Confining the equilibrium size of ³Σg⁺ in two electrons on four charges 3/4 (line)

Two electrons move in the continuum around fixed point charges: X(1), X(2), X(3) and X(4) lie on a line in that order, with spacing R. In atomic units Ĥ = h₁ + h₂ + 1/r₁₂ + C/R, with h = −∇²/2 − (3/4)/r_X(1) − (3/4)/r_X(2) − (3/4)/r_X(3) − (3/4)/r_X(4). Here C/R is the centres' exact repulsion, so C is 3·(9/16)/1 + 2·(9/16)/2 + (9/16)/3 = 2.4375. The point group is D∞h, of whose rotations about the z axis only multiples of 45° are used to sort the states. E(R) is the lowest level in ³Σg⁺ (totally symmetric). Where is its minimum, with the shape held fixed?

Bounds are rounded outwards (lower ones down, upper ones up), and each chord's constant term comes from its rounded slope. Gaps and percentages come from the printed numbers, and the gaps are rounded up.

At each size, h is replaced by certified lower bounds on its levels, and 1/r₁₂ by the smaller (Q r₁₂ Q)⁻¹ on a set Q of orbital pairs. That is Bazley's lower bound on E, and it also gives a ρ below the next level. A normalized ψ of K correlated Gaussians gives the upper bound λ, with residual r = (Ĥ − λ)ψ. For a shift c that makes Ĥ + c positive, (Ĥ − E)(Ĥ − ρ)/(Ĥ + c) ≥ 0. This weighted form of Temple's inequality puts E within the gap μ(ρ + c)/(ρ − λ) of λ, for a certified μ ≥ ⟨r|(Ĥ + c)⁻¹|r⟩, rounded up far enough to cover the rounding of λ. An uncertified scan with a small basis locates the well and guides the choice of sizes. At R = 4.25, where ρ = −0.489 and c = 2.097:

K | λ | weighted gap
8 | −0.6181 | 0.0122·1.608/0.1291 ≤ 0.1520
16 | −0.6231 | 0.00335·1.608/0.1341 ≤ 0.0402
32 | −0.62446 | 0.000654·1.608/0.13546 ≤ 0.00777
64 | −0.624698 | 7.45×10⁻⁵·1.608/0.135698 ≤ 0.000883
128 | −0.6247246 | 7.14×10⁻⁶·1.608/0.1357246 ≤ 0.0000846
256 | −0.62472699 | 8.11×10⁻⁷·1.608/0.13572699 ≤ 0.00000961

The well's lowest upper bound is U = −0.62472699, at R = 4.25. Other sizes, each with its own c, can do with fewer Gaussians where they lie well above that:

R | Bazley | ρ | K | λ | weighted gap | best lower bound L | seconds
1.8 | −0.4320 | −0.262 | 8 | −0.412 | 0.0230·2.344/0.150 ≤ 0.360 | −0.4320 | 22
3.1 | −0.6107 | −0.380 | 64 | −0.608332 | 0.000101·1.744/0.228332 ≤ 0.000772 | −0.609104 | 24
3.75 | −0.6244 | −0.454 | 128 | −0.6227446 | 7.25×10⁻⁶·1.646/0.1687446 ≤ 0.0000708 | −0.6228154 | 41
4.01 | −0.6259 | −0.474 | 256 | −0.6243711 | 1.29×10⁻⁶·1.629/0.1503711 ≤ 0.0000140 | −0.6243851 | 76
4.13 | −0.6260 | −0.481 | 256 | −0.62466129 | 8.42×10⁻⁷·1.619/0.14366129 ≤ 0.00000949 | −0.62467078 | 83
4.175 | −0.6261 | −0.485 | 256 | −0.62471003 | 8.01×10⁻⁷·1.622/0.13971003 ≤ 0.00000930 | −0.62471933 | 81
4.25 | −0.6261 | −0.489 | 256 | −0.62472699 | 8.11×10⁻⁷·1.608/0.13572699 ≤ 0.00000961 | −0.62473660 | 92
4.29 | −0.6261 | −0.490 | 256 | −0.62470586 | 6.99×10⁻⁷·1.612/0.13470586 ≤ 0.00000837 | −0.62471423 | 81
4.35 | −0.6258 | −0.493 | 256 | −0.62463810 | 7.34×10⁻⁷·1.617/0.13163810 ≤ 0.00000902 | −0.62464712 | 84
4.5 | −0.6257 | −0.501 | 256 | −0.62430300 | 6.49×10⁻⁷·1.608/0.12330300 ≤ 0.00000847 | −0.62431147 | 90
4.85 | −0.6246 | −0.514 | 128 | −0.6228323 | 5.40×10⁻⁶·1.614/0.1088323 ≤ 0.0000801 | −0.6229124 | 39
5.6 | −0.6190 | −0.529 | 128 | −0.6180554 | 4.04×10⁻⁶·1.626/0.0890554 ≤ 0.0000738 | −0.6181292 | 50
7.2 | −0.6079 | −0.541 | 16 | −0.6064 | 0.00141·1.691/0.0654 ≤ 0.0365 | −0.6079 | 22
10 | −0.5950 | −0.548 | 8 | −0.5922 | 0.00378·1.779/0.0442 ≤ 0.1522 | −0.5950 | 30

Scaling lengths by R turns R²Ĥ into a kinetic energy plus R times a fixed potential, so R²E is concave and lies above its chords. Between sizes a and b, R²(E − U) is therefore at least its own chord less |U|(R − a)(b − R). Give each size with L > U the reach w = R√((L − U)/|U|), rounded down. By Cauchy–Schwarz, E stays above U between two sizes whose reaches add up to more than the step between them:

R | L − U | w | w + next w, against the step
1.8 | 0.19272699 | 0.999 | 1.489 > 1.3
3.1 | 0.01562299 | 0.49 | 0.697 > 0.65
3.75 | 0.00191159 | 0.207 | 0.3008 > 0.26
4.01 | 0.00034189 | 0.0938 | 0.1329 > 0.12
4.13 | 0.00005621 | 0.0391 | 0.0537 > 0.045
4.175 | 0.00000766 | 0.0146 | —
4.25 | −0.00000961 | no reach | —
4.29 | 0.00001276 | 0.0193 | 0.0684 > 0.06
4.35 | 0.00007987 | 0.0491 | 0.1651 > 0.15
4.5 | 0.00041552 | 0.116 | 0.377 > 0.35
4.85 | 0.00181459 | 0.261 | 0.836 > 0.75
5.6 | 0.00659779 | 0.575 | 1.755 > 1.6
7.2 | 0.01682699 | 1.18 | 3.36 > 2.8
10 | 0.02972699 | 2.18 | —

For small R, uniting the centres and dropping the electrons' repulsion (1s 2s, charge 3) gives E ≥ −5.625 + 2.4375/R, which is at least 0.46 up to R = 0.4. Its reach there is 0.527, and 1.526 > 1.4 joins it to R = 1.8. Over R ≤ 10, then, E is lowest between R = 4.175 and 4.29 (±1.4%), which proves a local minimum. The chords there, rounded down to R²E ≥ 11.10222824 − 5.26741955R and 11.34676700 − 5.32495808R, keep E above −0.6247780 and −0.6247414, so that minimum is in [−0.6247780, −0.62472699]. Reaching R = 10 from there costs at least 0.02972699. The minimum is between 0.06222699 and 0.0622780 below separated centres with one 1s electron on a charge 3/4 and one 1s electron on another charge 3/4 (−9/32 − 9/32 = −0.5625), a depth known to ±0.041%. Other ways of breaking up, or of changing shape, may lie lower. Bazley's bounds alone first exceed U at R = 3.75 and 4.85, going outwards.